Two strictly correlated electrons in a triple dot

In the continuous plane, the density ρ is a sum of normalized Gaussians ∝ exp(−a|r − R|²) with centres R on the z axis: weight 0.5 with a = 1 at z = 0, weight 1 with a = 4 at z = 3 and weight 0.5 with a = 1 at z = 7. At distance d the two electrons repel with 1/d. V is the least mean repulsion of any plan, a joint distribution of their positions with density ρ.

Bounds on V are rounded outwards (lower ones down, upper ones up). Percentages come from the printed numbers.

Let s be the distance from the z axis. Each electron has ⟨z⟩ = 3.25, a variance of 6.50 in z, and ⟨s²⟩ = 0.313. The mean d² is at most 4(6.50 + 0.313), which would need a fixed centre of mass. As 1/d is falling and convex in d², V ≥ 0.191, which misses by 27% of V (in percentages, the best upper bound below stands for V). Independent electrons would repel by 0.952 (uncertified).

Putting them on opposite sides of the axis keeps ρ and maximizes d² = (z − z′)² + (s + s′)², which leaves a transport problem in the half-plane of (z, s). On a mesh, a plan that pairs cells gives an upper bound. A bilinear Kantorovich potential with u(r) + u(r′) ≤ 1/d everywhere gives V ≥ ∫ρu. Both allow for the curvature of 1/d, at most 2/d³, inside the cells, and for the density beyond the mesh.
cells | V ≥ | V ≤ | gap/V | time
18×6 | 0.214 | 0.267 | 20% | 0.3 s
30×10 | 0.2566 | 0.2632 | 2.5% | 0.5 s
48×16 | 0.26056 | 0.26245 | 0.72% | 3 s
72×24 | 0.26149 | 0.26218 | 0.26% | 34 s
108×36 | 0.261774 | 0.262059 | 0.11% | 360 s

Moving the dots, with their shapes fixed (72×24 cells):
centres | V ≥ | V ≤
0, 0.75, 1.75 | 0.6314 | 0.6344
0, 1.5, 3.5 | 0.4470 | 0.4487
0, 4.5, 10.5 | 0.1818 | 0.1822

The rest is uncertified, from the finest mesh. For an electron at a given z, the table has the density per unit length, the mean number to its left, its partner's mean position and distance, u on and off the axis, and half the Hartree potential on the axis, which an independent partner would give. Only the potentials' slopes are comparable.
z | per length | number to the left | partner's z | distance | u, s = 0 | u, s = 0.4 | ½v_H
−1 | 0.10 | 0.04 | 3.1 | 4.2 | −0.049 | −0.050 | 0.44
0 | 0.28 | 0.25 | 3.3 | 3.4 | 0.025 | 0.022 | 0.65
1 | 0.10 | 0.46 | 3.6 | 2.9 | 0.132 | 0.125 | 0.58
2 | 0.03 | 0.50 | 5.3 | 3.5 | 0.236 | 0.233 | 0.73
3 | 1.13 | 1.00 | 4.0 | 4.8 | 0.297 | 0.293 | 1.92
4 | 0.02 | 1.50 | 1.4 | 2.7 | 0.196 | 0.189 | 0.70
5 | 0.01 | 1.50 | 1.8 | 3.4 | 0.085 | 0.082 | 0.44
6 | 0.10 | 1.54 | 2.4 | 3.8 | 0.011 | 0.009 | 0.50
7 | 0.28 | 1.75 | 2.7 | 4.4 | −0.051 | −0.052 | 0.60
8 | 0.10 | 1.96 | 3.0 | 5.1 | −0.097 | −0.098 | 0.42

The plan has a correlation coefficient of −0.14 along the axis and −0.73 across it. Its mean d² is 15.95, against the limit of 27.3, and d has mean 3.936 and spread 0.68. With 1.50 electrons below z = 5, both lie on one side of it with probability 0.50; the least possible is 0.50, and independence gives 0.63.